Sums of squares for a spin-½ chain with XXX, XYY and ZX terms

Each site n ∈ ℤ has a spin ½, with Pauli matrices Xₙ, Yₙ, Zₙ, and

H = Σₙ [XₙXₙ₊₁Xₙ₊₂ − XₙYₙ₊₁Yₙ₊₂ + 0.5 ZₙXₙ₊₁].

Bound the ground-state energy per site, e, by writing H as a constant plus squares.

Bounds are rounded outwards (lower ones down, upper ones up), but values after ≈ are rounded to the nearest. Gaps come from the printed numbers.

Term by term, e ≥ −2.5. Anticommuting terms do better: (−X₁Y₂Y₃ + X₃X₄X₅ + 0.5Z₃X₄)² = 2.25, so e ≥ −1.5.

A square A†A has a nonnegative mean, and a Pauli string's lies in [−1, 1]. Write ≃ for equality once summed over translates.
A = 8 + 3Z₃X₄ − 5X₁Y₂Y₃ + 6X₃X₄X₅ has A†A = 134 + 48Z₃X₄ − 80X₁Y₂Y₃ + 96X₃X₄X₅ ≃ 134 + 48Z₁X₂ + 96X₁X₂X₃ − 80X₁Y₂Y₃.
B = 2 − X₁Y₂Y₃ − X₂Y₃Y₄ − X₃Y₄Y₅ has B†B = 7 − 4X₁Y₂Y₃ − 4X₂Y₃Y₄ − 4X₃Y₄Y₅ ≃ 7 − 12X₁Y₂Y₃.
The summand of H is then ≃ (1/96) A†A + (1/72) B†B − 215/144, so e ≥ −215/144 ≈ −1.4931.

Matrix-product states of bond dimension χ give e ≤ −1.246 (χ = 2), −1.266 (χ = 4) and −1.269 (χ = 8 to 32). From its unrounded means, the best has ⟨A†A⟩ = 18.37 and ⟨B†B⟩ = 2.3. With their weights these contribute 0.191 + 0.032 = 0.223, which up to rounding is its excess over −215/144. The best product state found has −1.041, which puts the correlation energy at about 0.228. Gaps to −1.269 below are fractions of that.

A semidefinite program finds the best squares built from all strings, of limited length, in a window of sites, with leftover terms of H bounded by their size:

most factors | most sites spanned | window | strings | e ≥ | gap | time
1 | 1 | 4 | 13 | −2.5 | 540% | 0.01 s
1 | 1 | 12 | 37 | −2.5 | 540% | 0.02 s
2 | 2 | 4 | 40 | −1.551 | 124% | 0.02 s
2 | 2 | 10 | 112 | −1.500 | 101% | 0.3 s
2 | 3 | 6 | 100 | −1.397 | 56% | 0.2 s
3 | 3 | 4 | 112 | −1.390 | 53% | 0.2 s
3 | 3 | 6 | 208 | −1.378 | 48% | 2 s
2 | 3 | 10 | 184 | −1.377 | 47% | 2 s

So −1.377 ≤ e ≤ −1.269. The lower bound comes from the row (2, 3, 10), by a separate certificate that is not printed.

uncertified mean | best row's optimum | trial state
XₙXₙ₊₁Xₙ₊₂ | −0.734 | −0.772
XₙYₙ₊₁Yₙ₊₂ | 0.512 | 0.389
ZₙXₙ₊₁ | −0.262 | −0.217